Consistent marginals for the spin-(½, 3/2) compass two-leg ladder with single-ion anisotropy

Each cell n ∈ ℤ has spins aₙ and bₙ of lengths ½ and 3/2 (ħ = 1), and

H = Σₙ [aˣₙaˣₙ₊₁ + bˣₙbˣₙ₊₁ + 0.5 aᶻₙbᶻₙ + (bᶻₙ)²].

Bound the ground-state energy per cell, e, by requiring a cluster's density matrix to look translation invariant.

Gaps and percentages come from the printed, rounded numbers, unless stated otherwise.

On the consecutive sites b₁, a₂, b₂, a₃, b₃ (written b₁…b₃), sharing each term equally among its copies gives

K = aˣ₂aˣ₃ + (1/2) (bˣ₁bˣ₂ + bˣ₂bˣ₃) + (1/4) (aᶻ₂bᶻ₂ + aᶻ₃bᶻ₃) + (1/3) [(bᶻ₁)² + (bᶻ₂)² + (bᶻ₃)²],

whose translates add up to H. The sectors of K begin at −1.87404 for even parity of the number of steps down from all spins up and −1.87404 for odd. So e ≥ −1.87404 (bounds are verified and rounded outwards). Averaged over translations, the true state has the same reduced density matrix (marginal) on b₁a₂b₂ and b₂a₃b₃, and minimizing ⟨K⟩ under that condition raises the bound to −1.863896. To see what matters, each row below requires one more operator to have the same mean on all its copies in the cluster. Each was picked for its gain and simplicity, from up to 13 tried at that step.

operator | copies' means in the previous optimal density matrix | e ≥ | part of the full gain so far | lost if only this row is dropped (from unrounded values)
(bᶻₙ)² | 0.51, 0.61, 0.52 | −1.86635 | 76% | 32%
(bˣₙ)² | 2.220, 2.217, 2.212 | −1.86420 | 97% | 17%
aᶻₙbᶻₙ | −0.028, −0.030 | −1.86407 | 98% | 1%

The multipliers of these conditions add terms that cancel between translates. Rounded, they give the certificate

K′ = aˣ₂aˣ₃ + 0.5 bˣ₁bˣ₂ + 0.5 bˣ₂bˣ₃ + 0.4 aᶻ₂bᶻ₂ + 0.1 aᶻ₃bᶻ₃ + 0.1 (bᶻ₁)² + 0.7 (bᶻ₂)² + 0.2 (bᶻ₃)² + 0.4 (bˣ₁)² − 0.5 (bˣ₂)² + 0.1 (bˣ₃)².

The sectors of K′ begin at −1.86444 for even parity and −1.86444 for odd. So e ≥ −1.86444. The last row's −1.86407 uses the multipliers before rounding, and the full −1.863896 uses all the conditions, in separate certificates.

Matrix-product states of bond dimension χ give e ≤ −1.86351 (χ = 2) and −1.863855 (χ = 4 to 32). The best product state found has −1.856437, so the correlation energy is about 0.007418. The table's three lower bounds impose no condition, equal means for the terms of H, and equal marginals. The gap from the third to −1.863855 is given relative to the correlation energy.

best cluster tried of each length | states | no condition | terms of H | marginals | gap | time
a₁…b₂ | 64 | −1.8658 | −1.8658 | −1.8658 | 26% | 0.3 s
b₁…b₃ | 256 | −1.87404 | −1.86465 | −1.863896 | 0.55% | 0.5 s
a₁…b₃ | 512 | −1.8721 | −1.86407 | −1.863896 | 0.55% | 2 s

Hence −1.863896 ≤ e ≤ −1.863855. The lower bound comes from the marginals on b₁…b₃, by a separate certificate that is not printed. On a₁…b₃, operators outside H close 81% of the gap left at −1.86407.

uncertified mean | optimum on 5 spins | on 6 | trial state
aˣₙaˣₙ₊₁ | −0.249 | −0.249 | −0.249
bˣₙbˣₙ₊₁ | −2.157 | −2.157 | −2.157
aᶻₙbᶻₙ | −0.028 | −0.028 | −0.028
(bᶻₙ)² | 0.556 | 0.556 | 0.556
(bˣₙ)² | 2.217 | 2.217 | 2.217

The optimum has entropy 2.00 bits on b₁…b₃ but 2.02 on b₁a₂b₂, a drop that no translation-invariant state can have. On a₁…b₃ the drop is 1.0 bits.

With coefficient g on O = (bᶻₙ)², equal marginals within b₁…b₃ and freshly optimized trial states with χ ≤ 16 give:

g | e ≥ | e ≤ | product state | gap | ⟨O⟩ at the optimum | in the trial state
0.25 | −2.330194 | −2.330192 | −2.319997 | 0.020% | 0.697 | 0.697
0.5 | −2.162778 | −2.162770 | −2.153797 | 0.089% | 0.644 | 0.644
1 | −1.863896 | −1.863855 | −1.856437 | 0.55% | 0.556 | 0.556
1.5 | −1.60387 | −1.60375 | −1.59684 | 1.7% | 0.488 | 0.488
2 | −1.37361 | −1.37341 | −1.36623 | 2.8% | 0.436 | 0.436